Cluster expansion of a lattice gas on the Shastry–Sutherland lattice: how to share the energy among clusters

The infinite Shastry–Sutherland lattice has sites (1,−2), (−2,−1), (2,1), (−1,2), repeated with periods (6,0) and (0,6), with metric R² = x² + y². Each site has an occupation n = 0 or 1, and H = Σ V nᵢnⱼ + Σ W nᵢnⱼnₖ + Σ Y nᵢnⱼnₖnₗ − Σ μ nᵢ, counting each pair once, with couplings labelled by symmetry class. W acts on every image of the triangle (2,1), (−1,2), (1,4) (1 per site). Y acts on every image of the square (1,−2), (−2,−1), (2,1), (−1,2) (1/2 per site).

class | R² | example | pairs per site
1 | 8 | (4,−1) to (2,1) | 1/2
2 | 10 | (2,1) to (−1,2) | 2

Bound the ground-state energy per site, E₀, for (V₁, V₂, W, Y, μ) = (6, 4, 1, −1, 19), (3, 2, −1, −2, 5) and (6, 1, 1, −1, 7).

With spatial averages θ = ⟨n⟩, P = ⟨nᵢnⱼ⟩, T = ⟨nᵢnⱼnₖ⟩ and U = ⟨nᵢnⱼnₖnₗ⟩, the energy per site is E = (1/2)V₁P₁ + 2V₂P₂ + WT + (1/2)YU − μθ. If a cluster's energy ε averages to E over its symmetry images, then E₀ ≥ min ε. Equal shares divide each coefficient by the number of such terms in the cluster. Optimized shares, from a linear program, move weight between terms that are congruent under the lattice's symmetries. Consistent marginals also allow differences of congruent products that are not in H, which average to zero too. Every bound is checked exactly on all states. The clusters need not be nested, and a site's letter also stands for its value.

sites | cluster | terms in θ, P₁, P₂, T, U | states up to symmetry
8 | a (−1,−4), b (1,−2), c (−2,−1), d (4,−1), e (−4,1), f (2,1), g (−1,2), k (1,4) | 8, 4, 8, 4, 1 | 70
9 | a (1,−2), b (−2,−1), c (4,−1), d (2,1), e (−1,2), f (5,2), g (1,4), k (−2,5), l (4,5) | 9, 2, 12, 4, 2 | 288
12 | a (2,−5), b (5,−4), c (1,−2), d (7,−2), e (−2,−1), f (4,−1), g (2,1), k (8,1), l (−1,2), m (5,2), o (1,4), p (4,5) | 12, 3, 16, 4, 4 | 1104

For (6, 4, 1, −1, 19), take vacancies only where y ≡ 1, 5 mod 9 (12-site cell). Its moments (θ, P₁, P₂, T, U) are (2/3, 1/3, 1/3, 0, 0), so E₀ ≤ −9. The table gives a lowest state of each cluster under equal shares, and its lower bounds. Gaps, in brackets, are relative to the ordering energy (a uniformly random configuration’s energy minus this one’s), −213/32 + 9 = 75/32.

sites | lowest state | equal | optimized | marginals
8 | 10111101 | −43/4 (75%) | −55/6 (7.1%) | −9
9 | 111001111 | −97/9 (76%) | −109/12 (3.6%) | −9
12 | 101111011111 | −239/24 (41%) | −109/12 (3.6%) | −9

So E₀ = −9. On 8 sites equal shares pick 10111101, which, averaged over the cluster's symmetries, gives ⟨b⟩ = 1/2 but ⟨a⟩ = 1, although these are congruent. On 8 sites optimized shares still allow 01100110 (1/3) and 10111101 (2/3), which give ⟨abf⟩ = 0 but ⟨abd⟩ = 1/3.

For (3, 2, −1, −2, 5), take particles only where x ≡ 0 mod 2 (4-site cell). Its moments are (1/2, 1/2, 0, 0, 0), so E₀ ≤ −7/4. Gaps, in brackets, are relative to the ordering energy, −21/16 + 7/4 = 7/16. An entry “same” repeats the bound to its left.

sites | lowest state | equal | optimized | marginals
8 | 10011001 | −5/2 (171%) | −11/6 (19%) | −7/4
9 | 010100011 | −20/9 (108%) | −7/4 | same
12 | 100011010011 | −9/4 (114%) | −7/4 | same

So E₀ = −7/4.

For (6, 1, 1, −1, 7), take particles only where 3x − y ≡ 1, 11 mod 12 (8-site cell). Its moments are (1/2, 0, 1/4, 0, 1/4), so E₀ ≤ −25/8. Gaps, in brackets, are relative to the ordering energy, −69/32 + 25/8 = 31/32.

sites | lowest state | equal | optimized | marginals
8 | 10011001 | −7/2 (39%) | −19/6 (4.3%) | −25/8
9 | 110101111 | −163/36 (145%) | −25/8 | same
12 | 101110110111 | −17/4 (116%) | −25/8 | same

So E₀ = −25/8. On 8 sites optimized shares still allow 01100110 (1/3) and 10111101 (2/3), which give ⟨af⟩ = 1/3 but ⟨ad⟩ = 2/3.

The linear programs for the two largest clusters took 0.1 s on 9 sites and 0.4 s on 12 sites.